A ladder of bounds on the lowest ¹Σg⁺, ³Σu⁺ and ¹Σu⁺ levels of N₂¹²⁺ at R = 0.5 bohr

Two electrons move in the continuum around fixed nuclei: N(1) and N(2) are a distance R apart, where R = 0.5. In atomic units Ĥ = h₁ + h₂ + 1/r₁₂, with h = −∇²/2 − 7/r_N(1) − 7/r_N(2). Energies omit the nuclear repulsion, 49/0.5 = 98. The point group is D∞h, of whose rotations about the z axis only multiples of 45° are used to sort the states. In each of the sectors ¹Σg⁺ (totally symmetric), ³Σu⁺ (transforming like z) and ¹Σu⁺, the levels are E₀ ≤ E₁ ≤ …, with each multiplet counted once. Enclose E₀.

Bounds are rounded outwards (lower ones and ρ down, upper ones up). Percentage gaps come from the printed numbers.

The simplest bound unites the centres. With the hydrogen-like g_A = −∇²/2 − 14/r_A, h = (1/2)g_N(1) + (1/2)g_N(2), so dropping the repulsion and filling each g's shells gives at least −196 for singlets (1s²) and −122.5 for triplets (1s 2s). The states of h below −8.5 are counted by the eigenvalues above 1 of its Birman–Schwinger kernel. Expanding that in 1300 Sturmians, with a bound on the rest, shows that eigenvalue number 14 is at most 0.945, so there are only 13: 3×σg + 2×σu + 2×πu + πg + δg. Gaussian orbitals |i⟩ approximate those, and 2×σg + πg + σu + πu more allow for correlation. Bounds on their residuals prove h ≥ Σ eᵢ|i⟩⟨i| − 8.5(1 − P), where P projects on all 20. These are the main ones used below, with their radius about the centre of charge and their e:

orbital | √⟨r²⟩ | e
1σg | 0.307 | −41.484
1σu | 0.356 | −34.362
2σg | 0.763 | −14.827
3σg | 0.62 | −13.314
2σu | 0.89 | −12.223

¹Σg⁺ has 5·6/2 (σg⊗σg) + 3·4/2 (σu⊗σu) + 3·4/2 (πu⊗πu) + 2·3/2 (πg⊗πg) + 1·2/2 (δg⊗δg) = 31 configurations. ³Σu⁺ has 5·3 (σg⊗σu) + 3·2 (πu⊗πg) = 21 configurations. ¹Σu⁺ has 5·3 (σg⊗σu) + 3·2 (πu⊗πg) = 21 configurations. Without repulsion a configuration has its bare energy, the sum of its e. A state with an electron outside P is only known to lie above −41.484 − 8.5 = −49.984, a ceiling on every bound from these orbitals. Bazley's projection restores part of the repulsion: by Cauchy–Schwarz, 1/r₁₂ is at least the operator that is (Q r₁₂ Q)⁻¹ on a set Q of configurations and 0 elsewhere, so that replacement lowers every level.

Alone in Q, a configuration is lifted by 1/⟨r₁₂⟩, which is less than its true ⟨1/r₁₂⟩, while the others stay at their bare energies. The lowest few are:

sector | configuration | bare | ⟨r₁₂⟩ | bare + 1/⟨r₁₂⟩ | ⟨1/r₁₂⟩
¹Σg⁺ | (1σg)² | −41.484 − 41.484 = −82.968 | 0.3933 | −80.43 | 3.43
¹Σg⁺ | (1σu)² | −34.362 − 34.362 = −68.724 | 0.4470 | −66.49 | 3.35
¹Σg⁺ | 1σg 2σg | −41.484 − 14.827 = −56.311 | 0.7602 | −55.00 | 1.77
¹Σg⁺ | 1σg 3σg | −41.484 − 13.314 = −54.798 | 0.6273 | −53.20 | 2.23
³Σu⁺ | 1σg 1σu | −41.484 − 34.362 = −75.846 | 0.5500 | −74.03 | 2.03
³Σu⁺ | 1σg 2σu | −41.484 − 12.223 = −53.707 | 0.8814 | −52.57 | 1.35
³Σu⁺ | 1σu 2σg | −34.362 − 14.827 = −49.189 | 0.7916 | −47.93 | 1.53
³Σu⁺ | 1σu 3σg | −34.362 − 13.314 = −47.676 | 0.6921 | −46.23 | 1.78
¹Σu⁺ | 1σg 1σu | −41.484 − 34.362 = −75.846 | 0.2970 | −72.48 | 4.57
¹Σu⁺ | 1σg 2σu | −41.484 − 12.223 = −53.707 | 0.8767 | −52.57 | 1.53
¹Σu⁺ | 1σu 2σg | −34.362 − 14.827 = −49.189 | 0.7750 | −47.90 | 1.68
¹Σu⁺ | 1σu 3σg | −34.362 − 13.314 = −47.676 | 0.6141 | −46.05 | 2.30

With Q made of all configurations of the lowest orbitals (7.0 s in all), each sector's first two levels are bounded as follows:

orbitals | size of Q in ¹Σg⁺ | E₀ ≥ | E₁ ≥ | size of Q in ³Σu⁺ | E₀ ≥ | E₁ ≥ | size of Q in ¹Σu⁺ | E₀ ≥ | E₁ ≥
1 | 1 | −80.426 | −68.724 | 0 | −75.846 | −53.707 | 0 | −75.846 | −53.707
2 | 2 | −80.216 | −66.219 | 1 | −74.028 | −53.707 | 1 | −72.480 | −53.707
4 | 3 | −80.197 | −66.215 | 1 | −74.028 | −53.707 | 1 | −72.480 | −53.707
5 | 5 | −80.138 | −66.213 | 2 | −74.003 | −53.707 | 2 | −72.462 | −53.707
7 | 10 | −80.120 | −66.083 | 6 | −73.965 | −52.540 | 6 | −72.335 | −52.503
13 | 14 | −80.112 | −66.079 | 8 | −73.963 | −52.535 | 8 | −72.323 | −52.497
15 | 23 | −80.000 | −65.919 | 12 | −73.901 | −52.522 | 12 | −72.189 | −52.481
20 | 31 | −79.903 | −65.730 | 21 | −73.865 | −52.418 | 21 | −71.898 | −52.327

For a normalized ψ of K symmetrized correlated Gaussians, λ = ⟨Ĥ⟩ is an upper bound and r = (Ĥ − λ)ψ is the residual. If λ < ρ ≤ E₁, then (Ĥ − E₀)(Ĥ − ρ) ≥ 0, which gives Temple's E₀ ≥ λ − ‖r‖²/(ρ − λ). Even with half its kinetic energy, h is certified to stay above −67. So with T the electrons' kinetic energy and any s > 0, Ĥ + c ≥ (T + s)/2 for c = 134 + s/2. Dividing the product by Ĥ + c discounts the residual's short wavelengths, and gives the weighted bound E₀ ≥ λ − μ(ρ + c)/(ρ − λ) for a certified μ ≥ 2⟨r|(T + s)⁻¹|r⟩. Both norms are rounded up far enough to cover the rounding of λ.

¹Σg⁺ has ρ = −65.73, s = 20 and c = 144:

K | λ | ‖r‖² | μ | Temple's bound | weighted bound | seconds
2 | −77.772 | 1090 | 3.04 | −168.3 | −97.532 | 0.07
4 | −79.225 | 809 | 1.05 | −139.2 | −85.315 | 0.1
8 | −79.602 | 545 | 0.238 | −118.9 | −80.945 | 0.3
16 | −79.685 | 232 | 0.0331 | −96.4 | −79.871 | 0.8
32 | −79.6963 | 85.1 | 0.00322 | −85.79 | −79.7144 | 1.6
64 | −79.69737 | 31.8 | 0.000186 | −81.98 | −79.69842 | 4.4
128 | −79.6974389 | 13.3 | 1.31×10⁻⁵ | −80.650 | −79.6975124 | 13

In the last row ρ − λ = 13.9674389, so the weighted bound subtracts 1.31×10⁻⁵·78.27/13.9674389 ≤ 0.0000735.

³Σu⁺ has ρ = −52.42, s = 50 and c = 159:

K | λ | ‖r‖² | μ | Temple's bound | weighted bound | seconds
2 | −72.718 | 1390 | 2.15 | −141.2 | −84.008 | 0.07
4 | −73.529 | 838 | 0.587 | −113.3 | −76.493 | 0.1
8 | −73.778 | 392 | 0.111 | −92.2 | −74.332 | 0.3
16 | −73.8244 | 182 | 0.0127 | −82.33 | −73.8877 | 0.7
32 | −73.82953 | 82.4 | 0.00116 | −77.68 | −73.83531 | 1.6
64 | −73.829967 | 29.7 | 6.34×10⁻⁵ | −75.22 | −73.830283 | 4.4
128 | −73.8299881 | 13.8 | 7.85×10⁻⁶ | −74.475 | −73.8300272 | 14

In the last row ρ − λ = 21.4099881, so the weighted bound subtracts 7.85×10⁻⁶·106.58/21.4099881 ≤ 0.0000391.

¹Σu⁺ has ρ = −52.33, s = 50 and c = 159:

K | λ | ‖r‖² | μ | Temple's bound | weighted bound | seconds
2 | −70.286 | 1290 | 2.07 | −142.2 | −82.584 | 0.08
4 | −71.064 | 839 | 0.688 | −115.9 | −74.982 | 0.2
8 | −71.346 | 370 | 0.132 | −90.9 | −72.087 | 0.3
16 | −71.401 | 238 | 0.0243 | −83.9 | −71.537 | 0.7
32 | −71.4108 | 87.9 | 0.00229 | −76.02 | −71.4237 | 1.6
64 | −71.411682 | 29.6 | 0.000132 | −72.97 | −71.412420 | 4.7
128 | −71.4117289 | 13.0 | 1.26×10⁻⁵ | −72.094 | −71.4117994 | 14

In the last row ρ − λ = 19.0817289, so the weighted bound subtracts 1.26×10⁻⁵·106.67/19.0817289 ≤ 0.0000705.

Here are the lower bounds together. In brackets is each one's gap to the best upper bound, relative to the ionization energy (the ion's ground energy, from a separate trial function, less this level's upper bound: −41.482 + 79.697 = 38.215 for ¹Σg⁺, −41.482 + 73.829 = 32.347 for ³Σu⁺, −41.482 + 71.411 = 29.929 for ¹Σu⁺).

method | ¹Σg⁺ | ³Σu⁺ | ¹Σu⁺
united centres | −196 (304%) | −122.5 (150%) | −196 (416%)
bare | −82.968 (8.6%) | −75.846 (6.2%) | −75.846 (15%)
Bazley, one configuration | −80.426 (1.9%) | −74.028 (0.61%) | −72.480 (3.6%)
Bazley, 20 orbitals | −79.903 (0.54%) | −73.865 (0.11%) | −71.898 (1.6%)
Temple | −80.650 (2.5%) | −74.475 (2.0%) | −72.094 (2.3%)
weighted | −79.6975124 (0.00019%) | −73.8300272 (0.00012%) | −71.4117994 (0.00024%)
E₀ ∈ | [−79.6975124, −79.6974389] | [−73.8300272, −73.8299881] | [−71.4117994, −71.4117289]

³Σu⁺ − ¹Σg⁺ is in [5.8674117, 5.8675243], and the first row whose bound on ³Σu⁺ proves that order is "bare". ¹Σu⁺ − ¹Σg⁺ is in [8.2856395, 8.2857835], and the first row whose bound on ¹Σu⁺ proves that order is "bare". Adding 98 for the centres puts ¹Σg⁺ above 18.302, at least 67.302 above separated ground-state N⁶⁺ + N⁶⁺ (−49/2 − 49/2 = −49). Adding 98 for the centres puts ³Σu⁺ above 24.169, at least 73.169 above separated ground-state N⁶⁺ + N⁶⁺. The lowest triplet is ³Σu⁺, as the same methods give ³Πu ≥ −57.660, ³Σg⁺ ≥ −54.866, ³Πg ≥ −51.407 and at least −50.127 in every other sector. The last trial functions have these means, which are not bounds (Σ runs over the electrons, and equivalent centres are averaged):

state | kinetic energy | r₁₂ | 1/r₁₂ | Σ1/r_N(1)
¹Σg⁺ | 42.911 | 0.423 | 3.110 | 8.980
³Σu⁺ | 54.724 | 0.557 | 1.997 | 9.325
¹Σu⁺ | 51.435 | 0.315 | 4.289 | 9.081